A characteristic polynomial for Rydberg atoms with blockade on two tetrahedra that share a corner

The bonds ⟨ij⟩ are 1–2, 1–3, 1–4, 2–3, 2–4, 3–4, 4–5, 4–6, 4–7, 5–6, 5–7, 6–7. Each atom is 0 or 1 (excited, at energy δ), and bonded atoms are never both excited. Each allowed flip has amplitude −g. Enclose the lowest eigenvalue E₀ for
  (a) g = 3; δ = −4
  (b) g = 1; δ = −3
  (c) g = 2 on site 4 and 3 elsewhere; δ = −3 on site 4 and −4 elsewhere
  (d) g = 1 on site 4 and 2 elsewhere; δ = −1 on site 4 and 4 elsewhere

Bounds are rounded outwards (lower ones down, upper ones up). Percentages come from the rounded numbers as printed.

(a) No off-diagonal element is positive, so by Perron–Frobenius some ground state is nonnegative and has every symmetry. Up to the site permutations (1 5 2 6 3 7) and (1 2), the amplitudes (with their weights) are ψ₁ on 0000000 (1), ψ₂ on 1000000 (6), ψ₃ on 0001000 (1), ψ₄ on 1000100 (9). The weight w counts the configurations that share an amplitude. H is symmetric for the squared norm Σ wψ², and ⟨H⟩ = Σ wψ(Hψ)/Σ wψ². On the amplitudes, H acts as
  (Hψ)₁ = −18ψ₂ − 3ψ₃
  (Hψ)₂ = −3ψ₁ − 4ψ₂ − 9ψ₄
  (Hψ)₃ = −3ψ₁ − 4ψ₃
  (Hψ)₄ = −6ψ₂ − 8ψ₄
The sums of the principal minors, size by size, are −4 − 4 − 8 = −16; −54 − 9 + 16 − 22 + 32 = −37; 252 + 432 + 72 + 88 = 844; −1530. So q(x) = det(x − H) = x⁴ + 16x³ − 37x² − 844x − 1530.

Expand about a whole number just below the spectrum: q(−16 + u) = u⁴ − 48u³ + 731u² − 3756u + 2502. The roots u are real because H is Hermitian, and positive because the signs alternate. With cₖ the coefficient of uᵏ, Σ 1/u = −c₁/c₀ and Σ 1/u² = (c₁² − 2c₀c₂)/c₀², and each sum exceeds the term of the lowest root. Σ 1/u = 626/417 gives E₀ ≥ −15.3339 (Newton's step), and Σ 1/u² = (3756² − 2·2502·731)/2502² gives E₀ ≥ −16 + 2502/√10449612 ≥ −15.2261. The quotient of the sums is a weighted mean of the roots, so E₀ ≤ −16 + 3756·2502/10449612 ≤ −15.1006. The trial state ψ = (6, 5, 2, 4) has Hψ = (−96, −74, −26, −62) and ⟨H⟩ = (−576 − 2220 − 52 − 2232)/(36 + 150 + 4 + 144) = −2540/167 ≤ −15.2095.

Hence −15.2261 ≤ E₀ ≤ −15.2095, a gap of 0.23% of the trial energy's depth below the best unsymmetrized configuration (at −8). Numerically (uncertified) E₀ ≈ −15.2220, so the upper bound has 75% of the slack.

(b) Now
  (Hψ)₁ = −6ψ₂ − ψ₃
  (Hψ)₂ = −ψ₁ − 3ψ₂ − 3ψ₄
  (Hψ)₃ = −ψ₁ − 3ψ₃
  (Hψ)₄ = −2ψ₂ − 6ψ₄
The minors add to −3 − 3 − 6 = −12; −6 − 1 + 9 + 12 + 18 = 32; 21 + 36 + 6 − 36 = 27; −120. So q(x) = x⁴ + 12x³ + 32x² − 27x − 120.

Now q(−8 + u) = u⁴ − 20u³ + 128u² − 283u + 96. Σ 1/u = 283/96 gives E₀ ≥ −7.6608, and Σ 1/u² = (283² − 2·96·128)/96² gives E₀ ≥ −8 + 96/√55513 ≥ −7.5926. Their quotient gives E₀ ≤ −8 + 283·96/55513 ≤ −7.5106. The trial state ψ = (4, 5, 1, 6) has Hψ = (−31, −37, −7, −46) and ⟨H⟩ = (−124 − 1110 − 7 − 2484)/(16 + 150 + 1 + 324) = −3725/491 ≤ −7.5865.

Hence −7.5926 ≤ E₀ ≤ −7.5865, a gap of 0.38% of the trial energy's depth below the best unsymmetrized configuration (at −6). Numerically E₀ ≈ −7.58927, so the lower bound has 55% of the slack.

(c) Now
  (Hψ)₁ = −18ψ₂ − 2ψ₃
  (Hψ)₂ = −3ψ₁ − 4ψ₂ − 9ψ₄
  (Hψ)₃ = −2ψ₁ − 3ψ₃
  (Hψ)₄ = −6ψ₂ − 8ψ₄
The minors add to −4 − 3 − 8 = −15; −54 − 4 + 12 − 22 + 24 = −44; 178 + 432 + 32 + 66 = 708; −1208. So q(x) = x⁴ + 15x³ − 44x² − 708x − 1208.

Now q(−16 + u) = u⁴ − 49u³ + 772u² − 4164u + 2952. Σ 1/u = 347/246 gives E₀ ≥ −15.2911, and Σ 1/u² = (4164² − 2·2952·772)/2952² gives E₀ ≥ −16 + 2952/√12781008 ≥ −15.1743. Their quotient gives E₀ ≤ −16 + 4164·2952/12781008 ≤ −15.0382. The trial state ψ = (6, 5, 1, 4) has Hψ = (−92, −74, −15, −62) and ⟨H⟩ = (−552 − 2220 − 15 − 2232)/(36 + 150 + 1 + 144) = −5019/331 ≤ −15.1631.

Hence −15.1743 ≤ E₀ ≤ −15.1631, a gap of 0.16% of the trial energy's depth below the best unsymmetrized configuration (at −8). Numerically E₀ ≈ −15.1699, so the upper bound has 61% of the slack.

(d) Now
  (Hψ)₁ = −12ψ₂ − ψ₃
  (Hψ)₂ = −2ψ₁ + 4ψ₂ − 6ψ₄
  (Hψ)₃ = −ψ₁ − ψ₃
  (Hψ)₄ = −4ψ₂ + 8ψ₄
The minors add to 4 − 1 + 8 = 11; −24 − 1 − 4 + 8 − 8 = −29; 20 − 192 − 8 − 8 = −188; 184. So q(x) = x⁴ − 11x³ − 29x² + 188x + 184.

Now q(−5 + u) = u⁴ − 31u³ + 286u² − 847u + 519. Σ 1/u = 847/519 gives E₀ ≥ −4.3873, and Σ 1/u² = (847² − 2·519·286)/519² gives E₀ ≥ −5 + 519/√420541 ≥ −4.1997. Their quotient gives E₀ ≤ −5 + 847·519/420541 ≤ −3.9546. The trial state ψ = (9, 3, 3, 1) has Hψ = (−39, −12, −12, −4) and ⟨H⟩ = (−351 − 216 − 36 − 36)/(81 + 54 + 9 + 9) = −71/17 ≤ −4.1764.

Hence −4.1997 ≤ E₀ ≤ −4.1764, a gap of 0.73% of the trial energy's depth below the best unsymmetrized configuration (at −1). Numerically E₀ ≈ −4.1797, so the lower bound has 86% of the slack.